Consistent marginals for a spin-½ chain with XXZ, ZXX, YY and X terms

Each site n ∈ ℤ has a spin ½, with Pauli matrices Xₙ, Yₙ, Zₙ, and

H = Σₙ [XₙXₙ₊₁Zₙ₊₂ + ZₙXₙ₊₁Xₙ₊₂ + 0.5 YₙYₙ₊₁ − 2 Xₙ].

Bound the ground-state energy per site, e, by requiring a cluster's density matrix to look translation invariant.

Gaps and percentages come from the printed, rounded numbers, unless stated otherwise.

On sites 1, 2, 3, sharing each term equally among its copies gives

K = X₁X₂Z₃ + Z₁X₂X₃ + (1/4) (Y₁Y₂ + Y₂Y₃) − (2/3) (X₁ + X₂ + X₃),

whose translates add up to H. The lowest of the 8 levels of K is −3.1999. So e ≥ −3.200 (bounds are verified and rounded outwards). Averaged over translations, the true state has the same reduced density matrix (marginal) on sites 1, 2 and on 2, 3, and minimizing ⟨K⟩ under that condition raises the bound to −2.713. To see what matters, each row below requires one more operator to have the same mean on all its copies in the cluster. Each was picked for its gain and simplicity, from up to 13 tried at that step.

operator | copies' means in the previous optimal density matrix | e ≥ | part of the full gain so far | lost if only this row is dropped (from unrounded values)
Zₙ | −0.39, 0.10, −0.39 | −3.013 | 38% | 0.3%
ZₙXₙ₊₁ | −0.26, 0.17 | −2.924 | 57% | 46%
Xₙ | 0.20, 0.88, 0.26 | −2.743 | 94% | 39%
YₙYₙ₊₁ | −0.25, −0.10 | −2.713 | 100% | 6%

The multipliers of these conditions add terms that cancel between translates. Rounded, they give the certificate

K′ = X₁X₂Z₃ + Z₁X₂X₃ + 0.5 Y₂Y₃ − 0.75 X₁ − 1.25 X₃ − 0.5 Z₁X₂ + 0.5 Z₂X₃.

The multiplier of Zₙ rounds to zero. The lowest of the 8 levels of K′ is −2.7199. The lowest is a root of 4λ⁴ − 41λ² − 20λ + 30. So e ≥ −2.720. The last row's −2.713 uses the multipliers before rounding, in a separate certificate.

Matrix-product states of bond dimension χ give e ≤ −2.534 (χ = 2), −2.5638 (χ = 4) and −2.56391 (χ = 8 to 32). The best product state found has −2.50689, so the correlation energy is about 0.05702. The table's three lower bounds impose no condition, equal means for the terms of H, and equal marginals. The gap from the third to −2.56391 is given relative to the correlation energy.

cluster | states | no condition | terms of H | marginals | gap | time
1, 2, 3 | 8 | −3.200 | −3.126 | −2.713 | 261% | 0.3 s
1…4 | 16 | −2.695 | −2.661 | −2.646 | 144% | 0.02 s
1…5 | 32 | −2.652 | −2.611 | −2.5711 | 13% | 0.04 s
1…6 | 64 | −2.643 | −2.584 | −2.5661 | 3.8% | 0.2 s
1…7 | 128 | −2.620 | −2.5733 | −2.56487 | 1.7% | 3 s

Hence −2.56487 ≤ e ≤ −2.56391. The lower bound comes from the marginals on sites 1…7, by a separate certificate that is not printed. On sites 1…7, operators outside H close 90% of the gap left at −2.5733.

uncertified mean | optimum on 3 spins | on 7 | trial state
XₙXₙ₊₁Zₙ₊₂ | −0.614 | −0.405 | −0.403
ZₙXₙ₊₁Xₙ₊₂ | −0.614 | −0.405 | −0.403
YₙYₙ₊₁ | −0.158 | −0.017 | −0.020
Xₙ | 0.703 | 0.873 | 0.874
Zₙ | −0.380 | −0.431 | −0.430
ZₙXₙ₊₁ | −0.347 | −0.382 | −0.381

The optimum has entropy 0.44 bits on sites 1, 2, 3 but 0.80 on 1, 2, a drop that no translation-invariant state can have. On 1…7 the drop is 0.10 bits.

With coefficient g on O = Xₙ, equal marginals within sites 1…6 and freshly optimized trial states with χ ≤ 16 give:

g | e ≥ | e ≤ | product state | gap | ⟨O⟩ at the optimum | in the trial state
−0.5 | −1.548 | −1.405 | −1.186 | 65% | 0.220 | 0.483
−1 | −1.767 | −1.732 | −1.616 | 30% | 0.650 | 0.761
−2 | −2.5661 | −2.56391 | −2.50689 | 3.8% | 0.868 | 0.874
−3 | −3.46056 | −3.45966 | −3.42581 | 2.7% | 0.913 | 0.914
−4 | −4.38621 | −4.38575 | −4.36420 | 2.1% | 0.937 | 0.937